Two electrons in an oblate quantum dot

Two electrons in a trap with frequencies 1, 1 and 1.8 have the relative Hamiltonian H = p² + ¼[x² + y² + 3.24z²] + λ/r on ℝ³, in oscillator units, with λ = 4. E₁ ≤ E₂ ≤ … are its triplet levels that are even in z, with angular momentum 3 about that axis.

Bounds, including ρ, are rounded outwards (lower ones down, upper ones up). Gaps come from the printed numbers.

At λ = 0, the levels 1.8(i + ½) + (j + 1), with i even and j = 3, 5, …, begin with 4.9 at (0, 3), 6.9 at (0, 5), 8.5 at (2, 3), 8.9 at (0, 7) and 10.5 at (2, 5). The tangent 4/r ≥ 6/3.14 − 2r²/3.14³ takes 0.2584 off each squared trap frequency, leaving modes 1.7267 and 0.8612. So E₁ ≥ 6.218 from 1.9108 + 0.5 × 1.7267 + 4 × 0.8612 and E₂ ≥ 7.941 from 1.9108 + 0.5 × 1.7267 + 6 × 0.8612.

Trial functions are rᵏ Y(l, m = 3) exp(−0.325r²), with θ the angle from the z axis and |l| ≤ k ≤ D. H sends rᵏ to [l(l + 1) − k(k + 1)]rᵏ⁻² + λrᵏ⁻¹ + (1.3k + 1.95)rᵏ + (−0.1725 + 0.56 cos²θ)rᵏ⁺², and between l = 3, 5 and 7, cos²θ has diagonal 1/9, 41/117, 93/221 and couplings √(16/891) and √(72/1859).

Levels rise with λ, and if Eₙ₊₁ ≥ ρ, a state with mean η < ρ and variance σ² proves Eₙ ≥ η − σ²/(ρ − η). So start from E₅ ≥ 10.5, and raise λ while the Ritz value of E₄ (D = 28) stays under that.
λ | Ritz values just below η | η − σ²/(ρ − η) | from here on
4 | 6.33, 8.25, 9.77 | 10.1823 − (7.4×10⁻¹²)/(10.5 − 10.1823) | E₄ ≥ 10.182

At λ = 4, take ρ = 10.182. On the lowest three Ritz vectors, each negative eigenvalue μ of H − ρ against (H − ρ)² gives one of Lehmann's lower bounds ρ + 1/μ, from E₃ down. E₁'s gap is relative to its Coulomb shift 1.43.
D | functions | E₃ | E₂ | E₁ | σ² for E₁ | gap | time
6 | 6 | [8.04, 10.26] | [6.33, 8.45] | ≤ 6.352 | 0.098 | – | 8 ms
8 | 12 | [8.90, 9.85] | [8.17, 8.28] | [6.3317, 6.3350] | 0.0095 | 0.23% | 10 ms
12 | 30 | [9.760, 9.776] | [8.24857, 8.24945] | [6.333837, 6.333849] | 3.9×10⁻⁵ | 0.00084% | 20 ms
16 | 56 | [9.774822, 9.774898] | [8.2493022, 8.2493062] | [6.333845238, 6.333845261] | 8.7×10⁻⁸ | 1.6×10⁻⁶% | 40 ms
For E₁ alone, ρ = 7.941 would have served too. E₁'s trial state has weights 0.9474, 0.0499, 0.0026, 0.0001 in l = 3, 5, 7, 9, and under 0.0001 in each other l.